Tsirelson's bound for a Bell operator with 4 + 3 observables

Hermitian operators Aᵢ on one system and Bⱼ on another all square to 1. Let E₀ be the least mean of H over all such operators and all states. Does the bound for numbers ±1 still hold?
  (a) H = A₁(B₁ + B₂) + A₂(B₁ + 2B₃) + A₃(B₁ − B₃) + A₄(B₂ − 2B₃)
  (b) H = A₁(B₁ + 2B₂) + A₂(B₁ − B₃) + A₃(B₁ − 2B₃) + A₄(2B₂ + 2B₃)
  (c) H = A₁(B₁ + B₂) + A₂(B₁ + B₃) + A₃(2B₁ − 2B₃) + A₄(B₂ − 2B₃)
  (d) H = A₁(B₁ + 2B₂) + A₂(B₁ − 2B₃) + A₃(B₁ − 2B₃) + A₄(B₂ + B₃)

Bounds are rounded outwards (lower ones down, upper ones up). Percentages come from the rounded numbers as printed.

(a) Write H = Σ AᵢCᵢ. With numbers ±1, the best A's give −Σ|Cᵢ|, and B₁ = 1 loses nothing. The signs of the B's give Σ|Cᵢ| = 6 for +++, 8 for ++−, 6 for +−+, 4 for +−−. So classically H ≥ −8.

For operators, with braces for anticommutators,
  C₁² = 2 + {B₁, B₂}
  C₂² = 5 + 2{B₁, B₃}
  C₃² = 2 − {B₁, B₃}
  C₄² = 5 − 2{B₂, B₃}
Weights are chosen roughly in proportion to 1/√⟨Cᵢ²⟩ at a numerical minimum of ⟨H⟩. The anticommutators cancel or fit into squares: W = 4C₁² + 4C₂² + 5C₃² + 3C₄² = 53 + 4{B₁, B₂} + 3{B₁, B₃} − 6{B₂, B₃} = 68 − [(1/2)(2B₁ − 4B₂ − 3B₃)² + (1/2)B₃²] ≤ 68. As ⟨AᵢCᵢ⟩² ≤ ⟨Cᵢ²⟩, Cauchy–Schwarz gives ⟨H⟩² ≤ (1/4 + 1/4 + 1/5 + 1/3)·68 = 1054/15, and E₀ ≥ −8.3826.

In a singlet, spin components along unit vectors a and b have the mean product −a·b, so an Aᵢ along Cᵢ gives minus its length. With Pauli matrices Z and X, take B₁ = Z, B₂ = (3/5)Z + (4/5)X, B₃ = −X. Then
  C₁ = (8/5)Z + (4/5)X, of length 4√5/5
  C₂ = Z − 2X, of length √5
  C₃ = Z + X, of length √2
  C₄ = (3/5)Z + (14/5)X, of length √205/5
and ⟨H⟩ ≤ −8.3027, which breaks the classical bound.

Hence −8.3826 ≤ E₀ ≤ −8.3027, a gap of 26% of the trial state's violation of the classical bound (8.3027 − 8 = 0.3027).

(b) The signs of the B's give Σ|Cᵢ| = 8 for +++, 8 for ++−, 2 for +−+, 10 for +−−. So classically H ≥ −10.

For operators,
  C₁² = 5 + 2{B₁, B₂}
  C₂² = 2 − {B₁, B₃}
  C₃² = 5 − 2{B₁, B₃}
  C₄² = 8 + 4{B₂, B₃}
Then W = 3C₁² + 4C₂² + 3C₃² + 2C₄² = 54 + 6{B₁, B₂} − 10{B₁, B₃} + 8{B₂, B₃} = 80 − [(1/2)(4B₁ − 3B₂ + 5B₃)² + (1/2)(B₂ − B₃)²] ≤ 80. So ⟨H⟩² ≤ (1/3 + 1/4 + 1/3 + 1/2)·80 = 340/3, and E₀ ≥ −10.6459.

Take B₁ = Z, B₂ = X, B₃ = −(4/5)Z + (3/5)X. Then
  C₁ = Z + 2X, of length √5
  C₂ = (9/5)Z − (3/5)X, of length 3√10/5
  C₃ = (13/5)Z − (6/5)X, of length √205/5
  C₄ = −(8/5)Z + (16/5)X, of length 8√5/5
and ⟨H⟩ ≤ −10.5747, which breaks the classical bound.

Hence −10.6459 ≤ E₀ ≤ −10.5747, a gap of 12% of the trial state's violation of the classical bound (10.5747 − 10 = 0.5747).

(c) The signs of the B's give Σ|Cᵢ| = 5 for +++, 9 for ++−, 5 for +−+, 5 for +−−. So classically H ≥ −9.

For operators,
  C₁² = 2 + {B₁, B₂}
  C₂² = 2 + {B₁, B₃}
  C₃² = 8 − 4{B₁, B₃}
  C₄² = 5 − 2{B₂, B₃}
Then W = 2C₁² + 5C₂² + C₃² + C₄² = 27 + 2{B₁, B₂} + {B₁, B₃} − 2{B₂, B₃} = 33 − [(B₁ − 2B₂ − B₃)²] ≤ 33. So ⟨H⟩² ≤ (1/2 + 1/5 + 1 + 1)·33 = 891/10, and E₀ ≥ −9.4393.

Take B₁ = Z, B₂ = (4/5)Z + (3/5)X, B₃ = −(3/5)Z − (4/5)X. Then
  C₁ = (9/5)Z + (3/5)X, of length 3√10/5
  C₂ = (2/5)Z − (4/5)X, of length 2√5/5
  C₃ = (16/5)Z + (8/5)X, of length 8√5/5
  C₄ = 2Z + (11/5)X, of length √221/5
and ⟨H⟩ ≤ −9.3427, which breaks the classical bound.

Hence −9.4393 ≤ E₀ ≤ −9.3427, a gap of 28% of the trial state's violation of the classical bound (9.3427 − 9 = 0.3427).

(d) The signs of the B's give Σ|Cᵢ| = 7 for +++, 9 for ++−, 3 for +−+, 9 for +−−. So classically H ≥ −9.

For operators,
  C₁² = 5 + 2{B₁, B₂}
  C₂² = 5 − 2{B₁, B₃}
  C₃² = 5 − 2{B₁, B₃}
  C₄² = 2 + {B₂, B₃}
Then W = C₁² + C₂² + C₃² + 2C₄² = 19 + 2{B₁, B₂} − 4{B₁, B₃} + 2{B₂, B₃} = 28 − [(−2B₁ + B₂ − 2B₃)²] ≤ 28. So ⟨H⟩² ≤ (1 + 1 + 1 + 1/2)·28 = 98, and E₀ ≥ −7√2 ≥ −9.8995.

Take B₁ = Z, B₂ = (3/5)Z + (4/5)X, B₃ = −(4/5)Z + (3/5)X. Then
  C₁ = (11/5)Z + (8/5)X, of length √185/5
  C₂ = (13/5)Z − (6/5)X, of length √205/5
  C₃ = (13/5)Z − (6/5)X, of length √205/5
  C₄ = −(1/5)Z + (7/5)X, of length √2
and ⟨H⟩ ≤ −9.8616, which breaks the classical bound.

Hence −9.8995 ≤ E₀ ≤ −9.8616, a gap of 4.4% of the trial state's violation of the classical bound (9.8616 − 9 = 0.8616).